Moment hierarchy for the spin-1/2 Heisenberg model on a modulated honeycomb lattice, J = (1, 0.5, 1, 0.6)

Spins 1/2 sit on an infinite honeycomb lattice with a periodic pattern of couplings. Its 2D cell has eight sites (A1 to A4, B1 to B4), and B2(−1,0) is B2 shifted by (−1,0) cells. Each cell's twelve bonds form four classes of equivalent bonds:
class 1, J₁ = 1: A1–A2, A3–A4 (making dimers)
class 2, J₂ = 0.5: B1–B2, B1–B2(−1,0), B3–B4, B3–B4(−1,0) (making chains)
class 3, J₃ = 1: A1–A2(1,0), A3–A4(1,0) (making dimers)
class 4, J₄ = 0.6: A1–B1, A2–B3, A3–B2, A4–B4(0,−1) (making dimers)
At these couplings classes 1 and 3 are also equivalent to each other, but only symmetries that keep each class are used.
H = Σ J Sᵢ·Sⱼ counts each bond once, with ħ = 1. Bound the ground-state energy per site, e.

Bounds and proved ranges are rounded outwards (lower ends down, upper ends up), and a tiny safety margin can shift even round values. Gaps and percentages come from the printed numbers.

Let c₁, c₂, c₃, c₄ be the means of ⟨S·S⟩ over each class. Then e = 0.25 c₁ + 0.25 c₂ + 0.25 c₃ + 0.3 c₄. Squares give a first bound. Their four-spin terms cancel by S×S = iS, and an unbonded pair is given its extreme S·S.
Let S be A1's spin, and L₁ the spin of A2, L₃ the spin of A2(1,0) and L₄ the spin of B1. For U = −2.31 S − 0.5 L₁ − 0.5 L₃ − 0.37 L₄ + iS×(L₁ + L₃ + 0.75 L₄) and V = 1.16 + S·(L₁ + L₃ + 0.75 L₄),
  0 ≤ U†·U + V² = 5.347675 + 7.25 S·L₁ + 7.25 S·L₃ + 5.7969 S·L₄ + L₁² + 2L₁·L₃ + 1.495 L₁·L₄ + L₃² + 1.495 L₃·L₄ + 0.558775 L₄².
On average S·L₁ = c₁, S·L₃ = c₃, S·L₄ = c₄, L₁² = 0.75, L₁·L₃ ≤ 0.25, L₁·L₄ ≤ 0.25, L₃² = 0.75, L₃·L₄ ≤ 0.25 and L₄² = 0.75, so 7.25 c₁ + 7.25 c₃ + 5.7969 c₄ ≥ −1362281/160000.
Let S be B1's spin, and L₂ the sum over B2, B2(−1,0) and L₄ the spin of A1. For U = −2.31 S − 0.5 L₂ − 0.37 L₄ + iS×(L₂ + 0.75 L₄) and V = 1.16 + S·(L₂ + 0.75 L₄),
  0 ≤ U†·U + V² = 5.347675 + 7.25 S·L₂ + 5.7969 S·L₄ + L₂² + 1.495 L₂·L₄ + 0.558775 L₄².
On average S·L₂ = 2c₂, S·L₄ = c₄, L₂² ≤ 2, L₂·L₄ ≤ 0.5 and L₄² = 0.75, so 14.5 c₂ + 5.7969 c₄ ≥ −1362281/160000.
Multiplying by 1/29 and 1/58 and adding gives e ≥ −0.4404 + R, with the remainder R = 0.00017 c₄ (rounded away from zero). Since c₄ ≥ −3/4, R ≥ −0.00013. So e ≥ −0.4406.

Any state bounds e from above. These repeat a unit along the given cell vectors, perhaps with commuting or disjoint gates on top, so that interval arithmetic can evaluate them on the infinite lattice.
optimized unit | repeated by | e ≤
eight unentangled spins | (1,0) (0,1) | −0.2625 + 10⁻⁶
eight spins with 12 commuting gates exp(−iθSᶻSᶻ), one a bond, in local axes | (1,0) (0,1) | −0.3661
one 14-site and one 10-site cluster | (3,0) (0,1) | −0.3549
one 16-site cluster joined by four 4-site gates | (2,0) (0,1) | −0.3795

The matrix ⟨P†Q⟩ over any list of operators is positive semidefinite in every state. A ground state averaged over symmetries keeps its energy, so entries can be equated under translations and 4 point operations, and many vanish or coincide by spin symmetries and time reversal. Optimizing over the remaining entries, or moments, is a semidefinite program, whose dual certificate is verified in interval arithmetic. Lists are centred on A1 and B1, with 1 included, and reach is the sum of an operator's sites' distances from the centre, in bonds. For example, with A1, A2, A2(1,0) as sites 0 to 2, the matrix's real part, summed over components, includes
P \ Q | S₀ | S₁ | S₂ | iS₀×S₁ | iS₀×S₂
S₀ | 3/4 | c₁ | c₃ | −c₁ | −c₃
S₁ | c₁ | 3/4 | ⟨S₁·S₂⟩ | c₁ | 0
S₂ | c₃ | ⟨S₁·S₂⟩ | 3/4 | 0 | c₃
iS₀×S₁ | −c₁ | c₁ | 0 | 3/8 − (1/2)c₁ | (1/2)⟨S₁·S₂⟩
iS₀×S₂ | −c₃ | 0 | c₃ | (1/2)⟨S₁·S₂⟩ | 3/8 − (1/2)c₃

rung | operators added (how many at each centre) | moments | e ≥ | relative gap to −0.3795 | uncertified c₁, c₂, c₃, c₄ | seconds
1 | Sᵢ to reach 1 (4+4) | 10 | −0.7876 | 108% | −0.75, −0.75, −0.75, −0.75 | <0.1
2 | Sᵢ to reach 4 (31+31) | 120 | −0.7876 | 108% | −0.75, −0.75, −0.75, −0.75 | <0.1
3 | Sᵢ·Sⱼ on bonds to reach 5 (21+21) | 220 | −0.5517 | 45% | −0.54, −0.54, −0.54, −0.49 | <0.1
4 | Sᵢ×Sⱼ on bonds to reach 5 (21+21) | 420 | −0.4147 | 9.3% | −0.42, −0.42, −0.42, −0.33 | 0.2
5 | rank-2 SᵢSⱼ on bonds to reach 5 (21+21) | 420 | −0.4147 | 9.3% | −0.42, −0.42, −0.42, −0.33 | 0.2
6 | products of spins two steps apart to reach 2 (27+27) | 894 | −0.4099 | 8.0% | −0.42, −0.41, −0.42, −0.33 | 0.6
7 | three-spin products to reach 3 (36+36) | 1362 | −0.4040 | 6.5% | −0.41, −0.41, −0.41, −0.33 | 2
8 | Sᵢ to reach 5 (46+46); Sᵢ×Sⱼ on bonds to reach 9 (57+57); products of spins two steps apart to reach 4 (81+81); three-spin products to reach 5 (48+48) | 4354 | −0.3983 | 5.0% | −0.41, −0.40, −0.41, −0.32 | 22
Rank 2 is the symmetric traceless part of the tensor product, and pairs two steps apart get all three products. Three-spin products live on connected triples, as Sᵢ(Sⱼ·Sₖ) and Sᵢ·(Sⱼ×Sₖ). The levels of a two-arm star require c₁ + c₄ ≥ −1, but rungs 1, 2 and 3 have −1.50, −1.50 and −1.03. Rung 4 has −0.75.

Starting from rung 7's −0.4040, each group of operators is either dropped or extended by one shell, and the extensions' gains were used to choose rung 8:
operators | e ≥ if dropped | next reach (how many) | moments | e ≥ if extended
Sᵢ | −0.4084 | 5 (46+46) | 1732 | −0.4032
Sᵢ·Sⱼ on bonds | −0.4041 | 7 (36+36) | 1575 | −0.4036
Sᵢ×Sⱼ on bonds | −0.4082 | 7 (36+36) | 1788 | −0.4009
rank-2 SᵢSⱼ on bonds | −0.4040 | 7 (36+36) | 2001 | −0.4040
products of spins two steps apart | −0.4046 | 4 (81+81) | 2328 | −0.4023
three-spin products | −0.4099 | 5 (48+48) | 1918 | −0.4023
Dropping three-spin products costs most, 0.0059 or 24% of that rung's gap. Of the extensions that were run, that of Sᵢ×Sⱼ on bonds gains most, 0.0031 or 13% of that rung's gap. Adding Sᵢ·Sⱼ on bonds gained 0.2359 at first, but only 0.0001 of that is lost by dropping them now.

Rung 8 raises the −0.4406 worked out above to −0.3983, with a separate certificate that isn't printed. So −0.3983 ≤ e ≤ −0.3795, which is 0.1170 to 0.1358 below the unentangled state's −0.2625. Quantum Monte Carlo on 960 sites at temperature 1/40 gives an uncertified −0.3844 ± 0.0001, 74% of the way from the lower bound to the upper. Minimizing and maximizing a mean under rung 7 and e ≤ −0.3795 bounds it too.
symmetry-averaged mean | rung 8, uncertified | best trial state | proved range
c₁ | −0.405 | −0.387 | −0.630 to −0.150
c₂ | −0.397 | −0.372 | −0.455 to −0.251
c₃ | −0.405 | −0.394 | not run
c₄ | −0.321 | −0.304 | −0.516 to −0.130
S·S on A1–B2 (2 steps) | 0.175 | not run | −0.007 to 0.239
S·S on A1–B3 (2 steps) | 0.182 | not run | 0.006 to 0.245
S·S on A1–B4 (3 steps) | −0.172 | not run | −0.348 to 0.082
S·S on A1–B1(1,0) (3 steps) | −0.174 | not run | not run
S·S on A1–A4 (4 steps) | 0.140 | not run | not run

At other values of J₄, rung 7 and a state with commuting gates, its repeating unit and angles chosen afresh for each row, give these bounds, beside the rung's uncertified means:
J₄ | e ≥ | e ≤ | relative gap | c₁ | c₂ | c₃ | c₄ | S·S on A1–B2
0 | −0.3431 | −0.3033 | 13% | −0.46 | −0.46 | −0.46 | 0.00 | 0.00
0.2 | −0.3545 | −0.3188 | 11% | −0.45 | −0.45 | −0.45 | −0.17 | 0.13
0.4 | −0.3753 | −0.3394 | 11% | −0.44 | −0.43 | −0.44 | −0.25 | 0.16
0.8 | −0.4405 | −0.3995 | 10% | −0.37 | −0.37 | −0.37 | −0.40 | 0.19
1 | −0.4843 | −0.4400 | 10% | −0.34 | −0.32 | −0.34 | −0.47 | 0.18
1.4 | −0.5909 | −0.5428 | 8.9% | −0.25 | −0.22 | −0.25 | −0.59 | 0.14